Ground-state bootstrap of two planar rotors with nematic coupling

The angles φⱼ have period 2π, and nⱼ = −i ∂/∂φⱼ has no cut-off. H = n₁² + 0.5n₂² + V, with
  V = 0.5 cos(φ₁ − φ₂) + 2 cos 2φ₂ − cos(2φ₁ − 2φ₂).
Bound the ground energy E₀ on both sides.

Bounds are rounded outwards (lower ones down, upper ones up). Gaps and growth factors come from the printed numbers.

The ground state is invariant under (φ₁, φ₂) → (−φ₁, −φ₂) and (φ₁, φ₂) → (φ₁ + π, φ₂ + π). For an angle θ, write i[H, θ] = 2κm with [θ, m] = i, and V′ = i[m, V]. The stationarity of m sin tθ is the recursion 2κt⟨m cos tθ m⟩ = ⟨V′ sin tθ⟩ − ½κt³⟨cos tθ⟩. For instance, at t = 1:
  θ = 2φ₁ − 2φ₂: κ = 6, m = (2n₁ − n₂)/6, V′ = (−3 sin(φ₁ − φ₂) + 8 sin 2φ₂ + 12 sin(2φ₁ − 2φ₂))/12
    ⟨m cos θ m⟩ = (12 − 8⟨cos 2φ₁⟩ − 3⟨cos(φ₁ − φ₂)⟩ − 72⟨cos(2φ₁ − 2φ₂)⟩ + 3⟨cos(3φ₁ − 3φ₂)⟩ + 8⟨cos(2φ₁ − 4φ₂)⟩ − 12⟨cos(4φ₁ − 4φ₂)⟩)/288
  θ = φ₁ − φ₂: κ = 1.5, m = (2n₁ − n₂)/3, V′ = (−3 sin(φ₁ − φ₂) + 8 sin 2φ₂ + 12 sin(2φ₁ − 2φ₂))/6
    ⟨m cos θ m⟩ = (−3 − 8⟨cos(φ₁ + φ₂)⟩ + 3⟨cos(φ₁ − φ₂)⟩ + 3⟨cos(2φ₁ − 2φ₂)⟩ + 8⟨cos(φ₁ − 3φ₂)⟩ − 12⟨cos(3φ₁ − 3φ₂)⟩)/36
  θ = 2φ₂: κ = 2, m = 0.5n₂, V′ = 0.25 sin(φ₁ − φ₂) − 2 sin 2φ₂ − sin(2φ₁ − 2φ₂)
    ⟨m cos θ m⟩ = (−8 + 4⟨cos 2φ₁⟩ − ⟨cos(φ₁ + φ₂)⟩ − 8⟨cos 2φ₂⟩ + ⟨cos(φ₁ − 3φ₂)⟩ + 8⟨cos 4φ₂⟩ − 4⟨cos(2φ₁ − 4φ₂)⟩)/32

For a real periodic F, H is the local energy ε = (H exp F)/exp F plus a positive form in the operators ∂ⱼ − ∂ⱼF. Take
  F = −0.4 cos(φ₁ − φ₂) − 0.5 cos 2φ₂ + 0.1 cos(2φ₁ − 2φ₂)
  ∂₁F = 0.4 sin(φ₁ − φ₂) − 0.2 sin(2φ₁ − 2φ₂)
  ∂₂F = −0.4 sin(φ₁ − φ₂) + sin 2φ₂ + 0.2 sin(2φ₁ − 2φ₂)
  ε = −0.4 + 0.1 cos 2φ₁ − 0.2 cos(φ₁ + φ₂) + 0.02 cos(φ₁ − φ₂) + cos 2φ₂ − 0.28 cos(2φ₁ − 2φ₂) + 0.2 cos(φ₁ − 3φ₂) + 0.25 cos 4φ₂ − 0.12 cos(3φ₁ − 3φ₂) − 0.1 cos(2φ₁ − 4φ₂) + 0.03 cos(4φ₁ − 4φ₂)
A sum of squares proves ε ≥ −1.59, so E₀ ≥ −1.59. With more harmonics,
  F = 0.13 cos(φ₁ + φ₂) − 0.35 cos(φ₁ − φ₂) − 0.66 cos 2φ₂ + 0.11 cos(2φ₁ − 2φ₂) − 0.04 cos(φ₁ − 3φ₂) − 0.03 cos 4φ₂
  ε = −0.58445 + 0.12245 cos 2φ₁ − 0.0212 cos(φ₁ + φ₂) + 0.0971 cos(φ₁ − φ₂) + 0.58855 cos 2φ₂ + 0.0143 cos(3φ₁ − φ₂) + 0.025875 cos(2φ₁ + 2φ₂) − 0.245525 cos(2φ₁ − 2φ₂) − 0.1068 cos(φ₁ + 3φ₂) + 0.0045 cos(φ₁ − 3φ₂) + 0.193 cos 4φ₂ − 0.1155 cos(3φ₁ − 3φ₂) − 0.1102 cos(2φ₁ − 4φ₂) − 0.0078 cos(φ₁ + 5φ₂) + 0.1002 cos(φ₁ − 5φ₂) + 0.0792 cos 6φ₂ + 0.0363 cos(4φ₁ − 4φ₂) − 0.022 cos(3φ₁ − 5φ₂) − 0.0088 cos(2φ₁ − 6φ₂) + 0.0072 cos(φ₁ − 7φ₂) + 0.0036 cos 8φ₂
Now ε ≥ −1.3, so E₀ ≥ −1.3.

At level L, an operator O combines products of up to L of V's exponentials, and of up to L − 1 with one nⱼ. Every state has ⟨O†O⟩ ≥ 0, and the ground state is stationary and has ⟨O†[H, O]⟩ ≥ 0 too. The least and greatest ⟨H⟩ that they allow bound E₀, by exactly checked semidefinite duals. The gap is from the lower bound to the best trial energy, relative to the energy gained from V, −E₀ ≈ 0.999.

L | operators | lower, from ⟨O†O⟩ alone | lower | upper | gap | seconds
1 | 9 | −1.336 | −1.186 | none | 0.19 | 0.08
2 | 35 | −1.022 | −1.0025 | 0.186 | 0.0035 | 0.4
3 | 85 | −1.0028 | −0.9990306 | −0.418 | 5.2×10⁻⁶ | 6

Trial states give E₀ ≤ −0.919 (a product state) and E₀ ≤ −0.9990254 (all |nⱼ| ≤ 15). With constraints left out at level 2:

restriction | lower | distance from the best trial energy grows by
no exponential multiplies an nⱼ | −1.041 | ×12
only multiples of one term's angle | −1.010 | ×3.2
⟨O†[H, O]⟩ ≥ 0 only at level 1, stationarity kept | −1.020 | ×6.0
no new operator uses 2φ₁ − 2φ₂ | −1.021 | ×6.3
no new operator uses 2φ₂ | −1.115 | ×33

The constraints bound other means too. The last two columns are uncertified.

mean of | certified at level 2, with ⟨H⟩ ≤ the trial energy | an optimum of ⟨O†O⟩ ≥ 0 at level 1 | product state
cos(2φ₁ − 2φ₂) | [0.234, 0.252] | 0.39 | 0.16
cos(φ₁ − φ₂) | [−0.569, −0.487] | −0.50 | −0.48
cos 2φ₂ | [−0.652, −0.617] | −0.67 | −0.67
n₁² | [0.204, 0.253] | 0.22 | 0.21
n₁n₂ | [−0.131, −0.105] | −0.085 | 0 within 10⁻⁴
n₂² | [1.03, 1.18] | 0.83 | 1.22

Second-order perturbation theory gives −1.167, which is provably too low. The harmonic approximation min V + ½Σω, with min V ≈ −3.5 and ω ≈ 2.037, 4.165, gives −0.399, which is provably too high.